Zero-point isotope shift between ²⁷Al¹²⁸Te and ²⁷Al¹³⁰Te

The ²Σ⁺ state of ²⁷Al¹²⁸Te, not rotating and with electron spin ignored, is modelled in cm⁻¹ on the whole line by

H = −1.70231 d²/dx² + V, V = 22600y² + 1300y³ − 300y⁴ − 1500y⁵, y = 1 − e⁻ˣ < 1.

Here x = 1.5(r − 2.395) for a bond length r in Å, and the reduced mass 22.28129 u gives the kinetic coefficient K = 1.70231. V was fitted to CCSD(T)/def2-TZVPP energies from 2.17 to 2.74 Å (rms error 1 cm⁻¹ about its unrounded minimum) and made to keep a single well outside that range; the rounded numbers define H.

For ²⁷Al¹³⁰Te (reduced mass 22.34126 u) V is the same and K = 1.697741. With E(K) the lowest eigenvalue, bound Δ = E(1.70231) − E(1.697741), and the rms spread of r in ²⁷Al¹²⁸Te. All claims are about this model, not about experiment.

Bounds, including derived ones and any figure marked "at least", are rounded outwards (lower ones down, upper ones up). Percentages of Δ come from the printed bounds, and ⟨V⟩ is the printed upper bound less the kinetic energy.

Sturm's theorem gives V ≥ 22056(y + 0.0003)² − 0.09, a Morse curve, so at each K used below

E(K) ≥ 1.0003√(22056K) − K/4 − 0.09.

This is 193.31 for ²⁷Al¹²⁸Te and 193.05 for ²⁷Al¹³⁰Te. The state exp(−px − be⁻ˣ) has kinetic energy Kp/2. For ²⁷Al¹²⁸Te, p = 114.74 and b = 115.2 give 97.66152 and ⟨V⟩ ≈ 98.06142, so E ≤ 195.72294, with energy variance 0.7736. For ²⁷Al¹³⁰Te, p = 114.84 and b = 115.3 give 97.48429 and ⟨V⟩ ≈ 97.97639, so E ≤ 195.46068, with energy variance 0.7630. From V ≥ 22000y², the next levels are at least 576.7 and 575.9. Temple's inequality subtracts 0.7736/380.98 and 0.7630/380.44, leaving the lower bounds 195.72090 and 195.45866.

Subtracting gives −2.2 ≤ Δ ≤ 2.7 with the Morse bound, which does not even fix the sign. But H is linear in K, so E(K) is concave, and the slope Δ/0.004569 lies between those of chords reaching a distance h further out on either side, to fictitious masses. Errors in E are then multiplied by 0.004569/h, while curvature costs more as h grows. With h = 0.8, the Morse formula gives E(2.50231) ≥ 234.28 and E(0.897741) ≥ 140.44, so

(234.28 − 195.72294)/0.8 ≤ Δ/0.004569 ≤ (195.46068 − 140.44)/0.8, or 0.220 ≤ Δ ≤ 0.315.

The table repeats this with three grades of bound on E, each also calculated at the fictitious masses. The last multiplies the trial state by a sextic in y (5 ms per mass), which gives [195.7222854, 195.7222855] and [195.4600131, 195.4600132] for the two real ones.

Δ from | Morse | Temple | Temple, 7 functions
subtraction | [−2.2, 2.7] | [0.2602, 0.2643] | [0.2622722, 0.2622724]
h = 0.8 | [0.220, 0.315] | [0.236, 0.305] | [0.236, 0.305]
h = 0.3 | [0.211, 0.309] | [0.251, 0.276] | [0.251, 0.276]
h = 0.07 | [0.09, 0.42] | [0.2593, 0.2654] | [0.2594, 0.2653]
h = 0.02 | [−0.3, 0.9] | [0.2608, 0.2637] | [0.2613, 0.2633]
h = 0.003 | [−3.5, 4.0] | [0.2589, 0.2657] | [0.26197, 0.26257]

With the Morse bound, chords at h = 0.8 narrow the width from 1870% of Δ to 36%. With Temple's, chords at h = 0.02 narrow the width from 1.6% of Δ to 1.1%. With 7 functions, subtraction (7.6×10⁻⁵% of Δ) beats the best chords (0.23%, at h = 0.003). The table's best ends give 0.2622722 ≤ Δ ≤ 0.2622724 cm⁻¹. The harmonic rule √22600·(√1.70231 − √1.697741) = 0.2634012 is too high by at least 0.0011; less the Morse term 0.004569/4 it is 0.2622590, too low by at least 1.3×10⁻⁵.

The slope dE/dK is ⟨−d²/dx²⟩. Chords to K = 1.70231 ± 0.002, with 11 functions, put it between 57.346 and 57.381, so Heisenberg's inequality gives Var x ≥ 1/(4·57.381). In the other direction, the sum rule Σₙ(Eₙ − E₀)|x₀ₙ|² = 1.70231 gives Var x ≤ 1.70231/(E₁ − E₀). From V ≥ 22000y², E₂ ≥ 956, and Lehmann's method with 10 functions proves E₁ − E₀ ≥ 389.082. Dividing by the scale 1.5 Å⁻¹, the rms spread of r in ²⁷Al¹²⁸Te lies in [4.4004, 4.4097] pm. A grid solution has 4.4054 pm, with 0.39% of the sum rule beyond n = 1 (both uncertified). The harmonic value 4.39164 pm is too low by at least 0.0087 pm.

Gaps and ratios use the printed bounds unless stated. Intermediate decimals and uncertified values are each rounded from full precision.